Proving the ground-state spin of a dimer of σ-, π- and δ-bonded ions with 12 electrons as the hopping varies

The cluster has eight orbitals and 12 electrons, with model parameters in eV:
- ions A and B: orbitals σ, π, π′ and δ at ε = 0, with π, π′ and δ raised by 0.5; U = 5, J = 0.8
Each atom has Σ εᵢnᵢ + U Σ nᵢ↑nᵢ↓, plus Kanamori's (U − 5J/2)nᵢnⱼ − 2J Sᵢ·Sⱼ + J(c†ᵢ↑c†ᵢ↓cⱼ↓cⱼ↑ + h.c.) for each pair of its orbitals. The hopping −t Σσ (c†ᵢσ cⱼσ + h.c.) has t = 1.6 for A(σ)–B(σ); t = 0.8 for A(π)–B(π) and A(π′)–B(π′); t = 0.2 for A(δ)–B(δ).

Let H(λ) be this Hamiltonian with every hopping multiplied by λ. E(S) is the finite model's lowest energy with 12 electrons and total spin S. Which spin is lowest at each point of 1 ≤ λ ≤ 2?

Lower bounds are rounded down, intervals where the spin is proved are rounded inwards, and those that contain a crossing outwards. Percentages come from the printed intervals.

Values on a grid prove nothing in between, but each E is a minimum of functions linear in λ, and so is concave. It therefore lies above the chord through any two lower bounds, between their points, and below the straight line ⟨H(λ)⟩ of any one trial state, whose slope is that state's hopping energy per unit λ. The lower bounds below come from verified Cholesky factorizations (the numbers of multiplets are 378 for S = 1 and 70 for S = 2; 0.5 s in all), and the lines from the lowest state at each point, rounded upwards.

λ | E(1) ≥ | line above E(1) | E(2) ≥ | line above E(2) | other spins ≥
1 | 100.1922 | 103.0908 − 2.8985λ | 99.6722 | 102.5586 − 2.8862λ | 100.4076
1.5 | 98.2169 | 104.5515 − 4.2229λ | 98.1759 | 102.7852 − 3.0727λ | 98.6049
1.535 | 98.0688 | 104.5802 − 4.2418λ | 98.0682 | 102.7979 − 3.0811λ | 98.4655
2 | 96.0508 | 104.8883 − 4.4187λ | 96.6145 | 102.9427 − 3.164λ | 96.5351

The lines above E(2) from λ = 1 and 1.5 meet at λ ≈ 1.21501, at a height of 99.0518. The nearest rival chord, under E(1), is at 99.3428 there and clears both ends too, so S = 2 on that whole interval. Between λ = 1 and 1.5, the chord under E(1) minus the line 102.5586 − 2.8862λ above E(2) goes from 0.5198 to −0.0124, which gives S = 2 from 1 up to 1.488. Between λ = 2 and 1.535, the chord under E(2) minus the line 104.8883 − 4.4187λ above E(1) goes from 0.5636 to −0.0373955, which gives S = 1 from 2 down to 1.564. The points were chosen one at a time, each near the middle of a long stretch that was still open. Using every interval's chords and the lines from its two ends, they decide this much:

point added | proved | share of the range left open
1 and 2 | S = 2 on (1, 1.42); S = 1 on (1.59, 2) | 17%
1.5 | S = 2 on (1, 1.532); S = 1 on (1.538, 2) | 0.60%
1.535 | S = 2 on (1, 1.5353); S = 1 on (1.5358, 2) | 0.050%

The quintet and the triplet cross somewhere in 1.5353 ≤ λ ≤ 1.5358. At λ = 1.535 their lines' slopes are −3.0811 and −4.2418, so raising λ favours the triplet.